Thermal correlation of the spin-½ transverse-field Ising antiferromagnet on the chain of linked squares at T = 6

The infinite chain of linked squares has sites A, B, C and D in each cell (x). With a bare letter meaning cell 0, the bonds of type 1 are the translates of A–B, A–C, B–D and C–D; those of type 2 are the translates of A–D(−1). Each site has Pauli matrices X, Y, Z, and H is the sum of XᵢXⱼ over bonds of type 1, 2 XᵢXⱼ over bonds of type 2 and −2 Zᵢ over sites. Bound ⟨X₁X₂⟩, where spin 1 is on A and spin 2 is on D(−1), in any equilibrium state at temperature T = 6 that has all of H's symmetries.

Bounds are rounded outwards (lower ones down, upper ones up), unless marked "about". Gaps come from the printed numbers.

In equilibrium no local operator a can lower the free energy, which gives the energy–entropy balance ⟨a†[H,a]⟩/T ≥ ⟨a†a⟩ ln(⟨a†a⟩/⟨aa†⟩). The right side is convex, and so at least its tangent (1 + t)⟨a†a⟩ − c⟨aa†⟩ whenever c ≥ eᵗ.

Number the nearby sites 3 = B, 4 = C, 5 = B(−1), 6 = C(−1). Then [H, X₁] = −4iY₁ and [H, Z₁] = −2iY₁X₃ − 2iY₁X₄ − 4iY₁X₂, and so on. Symmetry, with complex conjugation, reduces the averages needed below to m₁ = ⟨X₁X₂⟩, m₂ = ⟨Z₁⟩, m₃ = ⟨Y₁Y₂⟩, m₄ = ⟨X₁X₃⟩, m₅ = ⟨Z₁X₂X₃⟩, m₆ = ⟨X₂X₃⟩ and m₇ = ⟨Z₁Z₂⟩. Each inequality is scaled to whole numbers.

For a lower bound:
a = X₂ − iY₂ + X₁Z₂ has ⟨a†a⟩ = 3 − 2m₁ + 2m₂, ⟨aa†⟩ = 3 + 2m₁ − 2m₂ and ⟨a†[H,a]⟩ = 16 − 12m₁ + 16m₂ − 4m₃ − 8m₄ + 4m₅ + 8m₆, and with t = 3/2, c = 9/2 gives 13 + 18m₁ − 17m₂ − m₃ − 2m₄ + m₅ + 2m₆ ≥ 0.
a = Z₂ − iX₁Y₂ − iY₁X₂ + Z₁ has ⟨a†a⟩ = 4 − 4m₁ + 4m₃ + 4m₇, ⟨aa†⟩ = 4 + 4m₁ − 4m₃ + 4m₇ and ⟨a†[H,a]⟩ = 16 − 16m₁ + 32m₂ + 16m₃ − 16m₄ + 16m₆ + 16m₇, and with t = 3/2, c = 9/2 gives 8 + 19m₁ + 4m₂ − 19m₃ − 2m₄ + 2m₆ + 8m₇ ≥ 0.
a = Z₂ − iX₁Y₂ + iY₁X₂ − Z₁ has ⟨a†a⟩ = 4 − 4m₁ − 4m₃ − 4m₇, ⟨aa†⟩ = 4 + 4m₁ + 4m₃ − 4m₇ and ⟨a†[H,a]⟩ = 16 − 16m₁ − 16m₃ − 16m₄ + 16m₆ − 16m₇, and with t = 3/2, c = 9/2 gives 8 + 19m₁ + 19m₃ − 2m₄ + 2m₆ − 8m₇ ≥ 0.
The positive operator (1 − X₂X₃)(1 + X₁X₃) gives 1 − m₁ + m₄ − m₆ ≥ 0.
Added with weights 2, 9, 9, 39, these make 209 + 339m₁ + 2m₂ − 2m₃ − m₄ + 2m₅ + m₆ ≥ 0. As no m exceeds 1 in size, m₁ ≥ −217/339, about −0.640.

For an upper bound:
a = X₂ + iY₂ + X₁Z₂ has ⟨a†a⟩ = 3 + 2m₁ − 2m₂, ⟨aa†⟩ = 3 − 2m₁ + 2m₂ and ⟨a†[H,a]⟩ = −16 − 12m₁ + 16m₂ − 4m₃ − 8m₄ + 4m₅ − 8m₆, and with t = −1/4, c = 11/14 gives −215 − 426m₁ + 482m₂ − 56m₃ − 112m₄ + 56m₅ − 112m₆ ≥ 0.
a = X₂ − iY₂ − X₁Z₂ has ⟨a†a⟩ = 3 + 2m₁ + 2m₂, ⟨aa†⟩ = 3 − 2m₁ − 2m₂ and ⟨a†[H,a]⟩ = −4m₁ + 8m₂ + 4m₃ − 8m₄ − 4m₅ − 8m₆, and with t = 1/2, c = 5/3 gives 3 − 42m₁ − 30m₂ + 4m₃ − 8m₄ − 4m₅ − 8m₆ ≥ 0.
The positive operator (1 + X₂X₃)(1 + X₁X₃) gives 1 + m₁ + m₄ + m₆ ≥ 0.
Added with weights 1, 16, 233, these make 66 − 865m₁ + 2m₂ + 8m₃ − 7m₄ − 8m₅ − 7m₆ ≥ 0. As no m exceeds 1 in size, m₁ ≤ 98/865, about 0.113.

Imposing this for every a on k connected sites, at 12 equally spaced t up to ±1.1, with stationarity and positive density matrices on k + 1 sites, is a semidefinite program. Gaps are relative to the size of a 14-site cluster's uncertified −0.30.
k | shapes of k sites | unknown averages | m₁ ≥ | m₁ ≤ | gap | time
1 | 2 | 8 | −0.989 | 0.948 | 646% | 0.3 s
2 | 2 | 34 | −0.436 | −0.111 | 108% | 0.3 s
3 | 3 | 154 | −0.361 | −0.243 | 39% | 3 s

At k = 3, the range is [−1.000, 1.000] without the balance inequalities, [−0.644, −0.237] with only the negative t, [−0.361, −0.196] with only the positive t, and [−0.366, −0.239] with four t up to ±0.9. Leaving out stationarity gives [−0.386, −0.211]. At other temperatures, with the t spaced to suit, it is [−0.087, −0.079] at T = 24, [−0.178, −0.147] at T = 12, [−0.615, −0.322] at T = 3 and [−0.723, −0.339] at T = 3/2.